Bounds on the magnetization curve of the spin-3/2 Heisenberg antiferromagnet on the breathing kagome lattice, J = (1, 1/2)

Spins 3/2 sit on the infinite breathing kagome lattice. Its 2D cell has three sites (A1 to A3), and A2(1,−1) is A2 shifted by (1,−1) cells. Each cell's six bonds form two symmetry classes:
class 1, J₁ = 1: A1–A2, A1–A3, A2–A3 (making triangles)
class 2, J₂ = 1/2: A1–A2(1,−1), A1–A3(0,−1), A2–A3(−1,0) (making triangles)
H = Σ J Sᵢ·Sⱼ − h Σ Sᶻᵢ counts each bond once, with ħ = 1. Bound the ground-state energy per site e at every h ≥ 0, and the field h* at which all spins become polarized.

Decimal bounds and ranges are rounded outwards (lower ends down, upper ends up). Gaps and the trial energy's size come from the rounded bounds.

Let c₁, c₂ be the mean of ⟨S·S⟩ over each class, and m that of ⟨Sᶻ⟩. Then e = c₁ + (1/2)c₂ − hm. A piece with total spin T has Tᶻ ≤ T, so any rising line under its levels, plotted against T, is an operator inequality in Tᶻ. Averaged over the piece's symmetry copies, it holds for these means in any state. S₁, S₂, … are a piece's spins as listed, and a sum of spins shares its letter with its quantum number.

The bond A1–A2 has levels −15/4, −11/4, −3/4, 9/4 at T = 0, 1, 2, 3, so c₁ ≥ max[−15/4, 2m − 15/4, 4m − 19/4, 6m − 27/4].
The bond A1–A2(1,−1) likewise gives c₂ ≥ max[−15/4, 2m − 15/4, 4m − 19/4, 6m − 27/4].
(a) On the triangle {A1, A2, A3}, T = S₁+S₂+S₃ gives S₁·S₂ + S₁·S₃ + S₂·S₃ = (1/2)T(T+1) − 45/8. Its lowest level for each T is −21/4, −15/4, −5/4, 9/4, 27/4 at T = 1/2, 3/2, 5/2, 7/2, 9/2, and Tᶻ averages to 3m. So
  3c₁ ≥ max[−21/4, (9/2)m − 6, (15/2)m − 15/2, (21/2)m − 10, (27/2)m − 27/2].
(b) The triangle {A1, A3(0,−1), A2(1,−1)} has the levels of (a), and Tᶻ averages to 3m. So
  3c₂ ≥ max[−21/4, (9/2)m − 6, (15/2)m − 15/2, (21/2)m − 10, (27/2)m − 27/2].

Minimizing e under these, with c₁ ≤ 9/4, c₂ ≤ 9/4 and |m| ≤ 3/2, gives a broken line:
h | optimal c₁, c₂ | optimal m | e ≥
0 to 9/4 | −7/4, −7/4 | 1/6 | −21/8 − (1/6)h
9/4 to 15/4 | −5/4, −5/4 | 1/2 | −15/8 − (1/2)h
15/4 to 21/4 | −5/12, −5/12 | 5/6 | −5/8 − (5/6)h
21/4 to 27/4 | 3/4, 3/4 | 7/6 | 9/8 − (7/6)h
above 27/4 | 9/4, 9/4 | 3/2 | 27/8 − (3/2)h
As e is concave in h, and its slope is at least −3/2, only the corners need proof, each by a positive combination of the inequalities:
  h = 0: e = c₁ + (1/2)c₂ ≥ −7/4 − 7/8 = −21/8
  h = 9/4: e = (1/2)(2c₁ − 3m) + (1/4)(2c₂ − 3m) ≥ −2 − 1 = −3
  h = 15/4: e = (1/2)(2c₁ − 5m) + (1/4)(2c₂ − 5m) ≥ −5/2 − 5/4 = −15/4
  h = 21/4: e = (1/2)(2c₁ − 7m) + (1/4)(2c₂ − 7m) ≥ −10/3 − 5/3 = −5
  h = 27/4: e = (1/2)(2c₁ − 9m) + (1/4)(2c₂ − 9m) ≥ −9/2 − 9/4 = −27/4

Trial states give upper bounds. In the cone state the spins have azimuth 0° at A1, 120° at A2, 240° at A3 in every cell, and one polar angle θ. So e ≤ −(27/16) sin²θ + (27/8) cos²θ − (3/2)h cos θ, which is least at cos θ = (4/27)h, up to 1.
State 1 has each class-1 triangle at its lowest level with T = Tᶻ = 1/2, shared equally by its sites: c₁ = −7/4, c₂ = 1/36 and m = 1/6, so e ≤ −125/72 − (1/6)h.
State 2 has all spins up: c₁ = 9/4, c₂ = 9/4 and m = 3/2, so e ≤ 27/8 − (3/2)h.

The pieces are added one at a time below. Gaps are relative to 1.736, the size of the trial energy at h = 0. The last column is what the inequalities allow once e is at most the trial energy, before that is rounded.
h | e ≥ from bonds | with (a) | with (b) | e ≤ | gap | m over its saturated value
0 | −5.625 | −3.625 | −2.625 | −1.736 (state 1) | 51% | ≤ 0.36
1 | −5.625 | −3.625 | −2.792 | −1.902 (state 1) | 51% | ≤ 0.45
2 | −5.625 | −3.792 | −2.959 | −2.131 (cone) | 48% | ≤ 0.59
3 | −5.625 | −4.125 | −3.375 | −2.687 (cone) | 40% | 0.01 to 0.69
4 | −6.125 | −4.625 | −3.959 | −3.465 (cone) | 28% | 0.17 to 0.80
5 | −6.625 | −5.292 | −4.792 | −4.465 (cone) | 19% | 0.38 to 0.88
6 | −7.125 | −6.209 | −5.875 | −5.687 (cone) | 11% | 0.61 to 0.95

Above h = 27/4 the lower bound equals the polarized state's energy, so h* ≤ 27/4 = 6.75. The cone is lower than that state up to h = 27/4. So h* = 27/4 exactly.